Seven quantum particles joined as a network of 11 bonds: bounds from springs

Seven distinguishable particles of mass 1 move in the three-dimensional continuum at zero total momentum. They are bonded along 12, 15, 16, 23, 25, 34, 36, 45, 46, 57, 67, and H = Σpᵢ²/2mᵢ + Σ_bonds v(r), with ħ = 1. Bound the ground-state energy E for v = −1/r and v = r³.

Bounds are rounded outwards (lower ones down, upper ones up), and the constants in their formulas in the safe direction. Percentages come from the printed numbers.

If the kinetic energy is at least Σap², with each p conjugate to its bond, then E is at least the sum of the lowest levels e(a) of ap² + v. The naive split divides each particle's 1/2m equally among its bonds. Any springs kr²/2 on the bonds give a split that wastes nothing: if their ground state has ⟨r²⟩ = (3/2)D on a bond, then a = kD²/2 and p = Σₗ⟨rₗ·r⟩pₗ/⟨r²⟩ (optimized Hall–Post). In the tables D, a and e are rounded down in turn, and sums count each bond of a row. For k = 1 the normal modes' z = ω² solve (z³ − 11z² + 36z − 35)(z³ − 11z² + 38z − 41) = 0, and are 1.80, 2.20, 3.29, 3.55, 5.25, 5.91, so Σω = ΣD ≈ 11.25.
bonds | naive a | D | a
12, 34 | 1/6 + 1/6 = 1/3 | 1.023301 | 0.523572
15, 46 | 1/6 + 1/8 = 7/24 | 0.978791 | 0.479015
16, 45 | 1/6 + 1/8 = 7/24 | 1.012095 | 0.512168
23 | 1/6 + 1/6 = 1/3 | 1.059524 | 0.561295
25, 36 | 1/6 + 1/8 = 7/24 | 0.987333 | 0.487413
57, 67 | 1/8 + 1/4 = 3/8 | 1.091300 | 0.595467

For v = −1/r, scaling gives e(a) = −0.25/a. The best springs obey k ∝ 1/D^(3/2), solved by iteration (0.07 s) and rounded.
bond | naive e | e at k = 1 | tuned k | D | a | e
12 (×2) | −0.7500 | −0.4775 | 0.92 | 1.0593 | 0.5161 | −0.4845
15 (×2) | −0.8572 | −0.5220 | 1 | 1.0023 | 0.5023 | −0.4978
16 (×2) | −0.8572 | −0.4882 | 0.93 | 1.0536 | 0.5161 | −0.4845
23 | −0.7500 | −0.4454 | 0.84 | 1.1274 | 0.5338 | −0.4684
25 (×2) | −0.8572 | −0.5130 | 0.98 | 1.0183 | 0.5080 | −0.4922
57 (×2) | −0.6667 | −0.4199 | 0.72 | 1.2496 | 0.5621 | −0.4448
Summing over bonds gives E ≥ −8.7266 (naive), −5.2866 (k = 1) and −5.2760 (tuned k). Parabolas α + 0.086 kr²/2 that touch v lie above it, so envelope theory gives Σα + (3/2)Σω ≤ −7.0315 + 15.9843 × √0.086, and E ≤ −2.3439. A Gaussian with variances sD has ⟨H⟩ ≤ 3.9961/s − 8.4592/√s, so E ≤ −4.4767 at s = 0.893. Write it as exp(−ρ²/4s). Any function of this hyperradius ρ sees at most −0.88803∇² − 34.369/ρ in 18 dimensions, the operator that reproduces those terms, so E ≤ −4.6026.
Thus −5.2760 ≤ E ≤ −4.6026. Relative to the best upper bound, the three splits fall short by 90%, 15% and 15%, and the envelope misses by 49%. Tuning the springs closes 2% of the gap left at k = 1.

For v = r³, scaling gives e(a) ≥ 3.45056 a^(3/5). The best springs obey k ∝ √D, solved by iteration (0.06 s) and rounded.
bond | naive e | e at k = 1 | tuned k | D | a | e
12 (×2) | 1.784 | 2.34032 | 0.97 | 1.040323 | 0.524901 | 2.34388
15 (×2) | 1.647 | 2.21870 | 0.95 | 0.998417 | 0.473497 | 2.20333
16 (×2) | 1.647 | 2.30960 | 0.97 | 1.028192 | 0.512731 | 2.31112
23 | 1.784 | 2.44008 | 0.99 | 1.070332 | 0.567077 | 2.45513
25 (×2) | 1.647 | 2.24195 | 0.96 | 1.004366 | 0.484200 | 2.23308
57 (×2) | 1.915 | 2.52815 | 1 | 1.095554 | 0.600119 | 2.53999
Summing over bonds gives E ≥ 19.064 (naive), 25.71752 (k = 1) and 25.71793 (tuned k). Parabolas α + 2.94 kr²/2 that touch v lie below it, so envelope theory gives Σα + (3/2)Σω ≥ −4.756 + 16.633 × √2.94, and E ≥ 23.763. A Gaussian with variances sD has ⟨H⟩ ≤ 4.1584/s + 74.149 s^(3/2), so E ≤ 25.804 at s = 0.269. Functions of its hyperradius see at most −0.92409∇² + 0.93271 ρ³ in 18 dimensions, so E ≤ 25.783.
Thus 25.71793 ≤ E ≤ 25.783. Relative to the best upper bound, the three splits fall short by 26%, 0.25% and 0.25%, and the envelope misses by 7.8%. Tuning the springs closes under 1% of the gap left at k = 1.